11 particles with the Coulomb repulsion 1/r in a periodic 3D cell

11 identical classical particles lie in a periodic cell of volume 11, which is a right prism over a 60° rhombus, with c/a = √(8/3). They and their images interact by v(r) = 1/r, in a uniform neutralizing background. Enclose e₀, the least value of the energy per particle e.

Bounds, including those on the frustration, are rounded outwards (lower ones down, upper ones up). Gaps come from the printed bounds.

The edges are 1.981, 1.981, 3.236, and the wave exp(2πik·x) with indices (n₁ n₂ n₃) has k² = q/94.217, where q = 32n₁² + 32n₂² + 9n₃² − 32n₁n₂. Take Ewald's split v = s + w with s = erfc(√π r)/r, and let a hat denote the Fourier transform. Then e = b + ½ Σ s(r) + ½ Σ m ŵ(k). The first sum is over a particle's partners and images, averaged over particles, and the second over k ≠ 0, with m = |Σ exp(2πik·x)|²/121. The constant is b = [−ŝ(0) − w(0)]/2 = −1.5. Both sums are nonnegative, and a particle's own images give 1.03×10⁻⁶, so e₀ ≥ −1.5000.

A Bravais lattice fits if its reciprocal basis has integer indices with determinant ±11. The best found are:
basis | q | first three r (partners) | ½ Σ s | ½ Σ m ŵ | e, at most
(1 −1 0) (1 0 3) (2 1 −2) | 96, 113, 132 | 0.981 (2), 1.081 (2), 1.163 (4) | 0.03030 | 0.03297 | −1.43673
(1 2 0) (1 −1 −1) (1 0 3) | 96, 105, 113 | 0.936 (2), 1.105 (2), 1.134 (4) | 0.0351 | 0.0374 | −1.4275
(1 0 2) (1 2 −1) (1 −1 −2) | 68, 105, 132 | 0.876 (2), 0.997 (2), 1.163 (2) | 0.05044 | 0.06061 | −1.3889
(1 0 2) (1 −1 −1) (2 2 −1) | 68, 105, 137 | 0.838 (2), 1.014 (2), 1.269 (2) | 0.0572 | 0.0635 | −1.3793
The best of 304 numerical descents is lower by 5×10⁻⁵. A particle's nearest partners average 2 at 0.99, 2 at 1.07–1.10, 7.45 at 1.13–1.24, 0.36 at 1.25–1.26, 0.36 at 1.29–1.30 and 0.36 at 1.32–1.33, and its verified energy gives e₀ ≤ −1.43678.

Following Delsarte and Yudin, move a function g(x) = Σ g_k cos(2πk·x)/11 from the first sum to the second. Both stay nonnegative if g lies below s summed over images and g_k ≥ −ŵ(k), and the bound rises by [g₀ − g(0)]/2. Linear programs find g, and Taylor bounds on boxes prove the inequality. Gaps are relative to the 0.0632 between b and the upper bound. Unused waves have g_k = 0, so their ½ Σ m ŵ is dropped, which is listed for the best trial on the same scale. The relaxed (dual) optimum can give an unused wave an impossible m ≤ −0.002, and the first with k² < 5.5 is named.
q up to | waves | lower bound | gap | dropped | violated | seconds
32 | 8 | −1.4936 | 90% | 52% | m(0 0 2) = −0.39 | 0.2
68 | 34 | −1.4759 | 62% | 50% | m(0 0 3) = −0.33 | 0.3
113 | 66 | −1.4603 | 37% | 13% | m(2 2 2) = −0.068 | 0.3
225 | 160 | −1.44364 | 11% | 0.22% | m(2 2 4) = −0.35 | 0.4
324 | 312 | −1.44253 | 9.1% | under 0.1% | m(4 3 2) = −0.026 | 0.5
452 | 524 | −1.44252 | 9.1% | under 0.1% | m(4 2 3) = −0.032 | 0.5
So −1.44252 ≤ e₀ ≤ −1.43678.

Some waves of the best certificate, with m averaged over those related by symmetry (uncertified; 0 means zero within the solvers' tolerance):
indices | number | q | k | ŵ | ŵ + g_k | m, relaxed | m, trial
(0 0 1) | 2 | 9 | 0.309 | 2.47 | 2.50 | 0 | 1×10⁻⁶
(1 1 0) | 6 | 32 | 0.583 | 0.322 | 0.312 | 0 | 0
(0 0 2) | 2 | 36 | 0.618 | 0.251 | 0.241 | 0 | 6×10⁻⁹
(1 1 1) | 12 | 41 | 0.660 | 0.186 | 0.170 | 0 | 3×10⁻⁷
(1 1 2) | 12 | 68 | 0.850 | 0.0457 | 0.0281 | 0 | 0.0048
(0 0 3) | 2 | 81 | 0.927 | 0.0249 | 0.0102 | 0 | 2×10⁻¹¹
(2 1 0) | 6 | 96 | 1.009 | 0.0127 | 0 | 0.13 | 0.30
(2 1 1) | 12 | 105 | 1.056 | 0.00862 | 0 | 0.052 | 0.00069
(1 1 3) | 12 | 113 | 1.095 | 0.00613 | 0 | 0.34 | 0.33
(2 2 0) | 6 | 128 | 1.166 | 0.00328 | 0 | 0.38 | 0.040
(2 1 2) | 12 | 132 | 1.184 | 0.00279 | 0 | 0.24 | 0.32
(2 2 1) | 12 | 137 | 1.206 | 0.00227 | 0 | 0.15 | 0.19
(0 0 4) | 2 | 144 | 1.236 | 0.00171 | 0 | 0.087 | 0
(2 2 2) | 12 | 164 | 1.319 | 0.000771 | 0.00094 | 0 | 0.0002
Over all waves, and from unrounded values, the trial's ½ Σ (ŵ + g_k) m is 20% of the gap, with 14% from (1 1 2), and its pairs' s − g is the rest.

The infinite bcc crystal has e = −1.44423. This cell provably frustrates it, by between 0.0017 and 0.0075 per particle.